3-state Potts model on the stretched triangular lattice, with J₁, J₂ and J₄

The infinite stretched triangular lattice consists of the integer points (x, y) with x + y even, with metric R² = x² + 5y². Each site has one of 3 colours s, and H = Σ J δ(sᵢ, sⱼ), counting each pair once, with couplings labelled by symmetry class.

class | R² | example | pairs per site
1 | 4 | (0,0) to (2,0) | 1
2 | 6 | (0,0) to (1,1) | 2
4 | 16 | (0,0) to (4,0) | 1

Bound the ground-state energy per site, E₀, for (J₁, J₂, J₄) = (−12, −6, 11), (4, 1, −1) and (4, 3, −1).

With spatial averages P = ⟨δ(sᵢ, sⱼ)⟩, the energy per site is E = J₁P₁ + 2J₂P₂ + J₄P₄. An inequality that holds in every state of a small cluster can be averaged over all the cluster's symmetry images. That makes it a linear constraint on these moments in any configuration, periodic or not. Below, a, b, c, … are the values on a cluster's sites, in order, and brackets give the classes of their pairs. Each step adds a constraint that the last optimum violates, and minimizes E again. The steps were picked from a wider search, with the final certificate known.

For (−12, −6, 11), E = −12P₁ − 12P₂ + 11P₄. Term by term, E ≥ −24 at the moments (P₁, P₂, P₄) = (1, 1, 0).
On the straight row a (−2,0), b (0,0), c (2,0) [ab, bc in class 1; ac in 4], weights 1, −1, 1 give ⟨Σ N²⟩ = 3 − 4P₁ + 2P₄ ≥ 1, or L₁ = 1 − 2P₁ + P₄ ≥ 0. Here N is the total weight of the sites of one colour, and 3 integers with a given sum have the least Σ N² when as equal as possible. It was −1 at the last optimum; now linear programming gives E ≥ −18 at (1/2, 1, 0).
On the triangle a (0,0), b (2,0), c (1,1) [ab in 1; ac, bc in 2], weights 1, 1, −1 give ⟨Σ N²⟩ = 3 + 2P₁ − 4P₂ ≥ 1, or L₂ = 1 + P₁ − 2P₂ ≥ 0. It was −1/2; now E ≥ −15 at (1/2, 3/4, 0).
The certificate is E + 15 = 9L₁ + 6L₂ + 2P₄, in which no term is negative. From above, a search of periodic cells suggests colour 1 where x − y ≡ 0, 2 mod 8; otherwise colour 2 (4-site cell). Per cell 2 of 4, 6 of 8 and 0 of 4 pairs are alike, which matches the optimum, so E₀ = −15.
Relative to the ordering energy (a uniformly random configuration’s energy minus this one’s), −13/3 + 15 = 32/3, the gap went 84%, 28%, 0, and dropping one constraint reopens it to 84% (L₁) or 28% (L₂). As P₂ = 3/4 − (1/4)L₁ − (1/2)L₂ + (1/4)P₄, any configuration within ε of E₀ has 3/4 − (1/12)ε ≤ P₂ ≤ 3/4 + (1/8)ε.

For (4, 1, −1), E = 4P₁ + 2P₂ − P₄. With L₁ and L₂, E ≥ −1 at (0, 0, 1).
On a (−2,0), b (0,0), c (2,0), d (−1,1), e (1,1) [ab, bc, de in 1; ad, bd, be, ce in 2; ae, cd in a further class 3, with R² = 14; ac in 4], weights 2, 1, −1, 2, 1 give ⟨Σ N²⟩ = 11 + 6P₁ + 12P₂ − 4P₄ ≥ 4+4+1, or L₃ = 1 + 3P₁ + 6P₂ − 2P₄ ≥ 0. It was −1; now E ≥ −2/3 at (0, 1/6, 1).
On (0,0), (4,0), (1,1) [ac in 2; bc in 3; ab in 4], weights 1, −1, 1 give ⟨Σ N²⟩ = 3 + 2P₂ − 2P₄ − 2P₃ ≥ 1, or 1 + P₂ − P₄ − P₃ ≥ 0. On the parallelogram a (0,0), b (2,0), c (−1,1), d (1,1) [ab, cd in 1; ac, ad, bd in 2; bc in 3], unit weights give ⟨Σ N²⟩ = 4 + 4P₁ + 6P₂ + 2P₃ ≥ 4+1+1, or −1 + 2P₁ + 3P₂ + P₃ ≥ 0. Adding these two cancels P₃ and leaves L₄ = 2P₁ + 4P₂ − P₄ ≥ 0. It was −1/3; now E ≥ −1/2 at (0, 1/4, 1).
The certificate is E + 1/2 = (1/2)L₄ + 3P₁ + (1/2)(1 − P₄). Take colour 1 at (0,0); colour 2 at (1,3); otherwise colour 3, with periods (4,0), (2,2) (4-site cell). Per cell 0 of 4, 2 of 8 and 4 of 4 pairs are alike, which matches the optimum, so E₀ = −1/2.
Relative to the ordering energy, 5/3 + 1/2 = 13/6, the gap went 23%, 7.7%, 0, and dropping one constraint reopens it to 7.7% (L₄). For general couplings the multipliers are J₂/2 on L₄, J₁ − J₂ on P₁ and (−J₂ − 2J₄)/2 on (1 − P₄). Varying J₂ alone, the proof holds for 0 ≤ J₂ ≤ 2. Below 0 the structure is beaten by colour 1 where x − y ≡ 0 mod 4; otherwise colour 2 (2-site cell), with moments (0, 1/2, 1). Above 2 it is beaten by colour 1 where x ≡ 0 mod 3; colour 2 for 2; otherwise colour 3 (3-site cell), with moments (0, 0, 0).

For (4, 3, −1), E = 4P₁ + 6P₂ − P₄. With L₁ to L₄, E ≥ 0 at (0, 0, 0).
The certificate is E = L₄ + 2P₁ + 2P₂. Take colour 1 where x ≡ 0 mod 3; colour 2 for 2; otherwise colour 3 (3-site cell). Per cell 0 of 3, 0 of 6 and 0 of 3 pairs are alike, which matches the optimum, so E₀ = 0.
Relative to the ordering energy, 3, dropping one constraint reopens the gap to 17% (L₄). The simpler choice of colour 1 where x − y ≡ 0 mod 4; otherwise colour 2 (2-site cell) has moments (0, 1/2, 1), so the certificate's nonzero terms are L₄ = 1 and P₂ = 1/2, and it lies 1 + 2·(1/2) = 2 above the lower bound.

The searches whose results were kept took 0.04 s, with candidate clusters and inequalities already listed.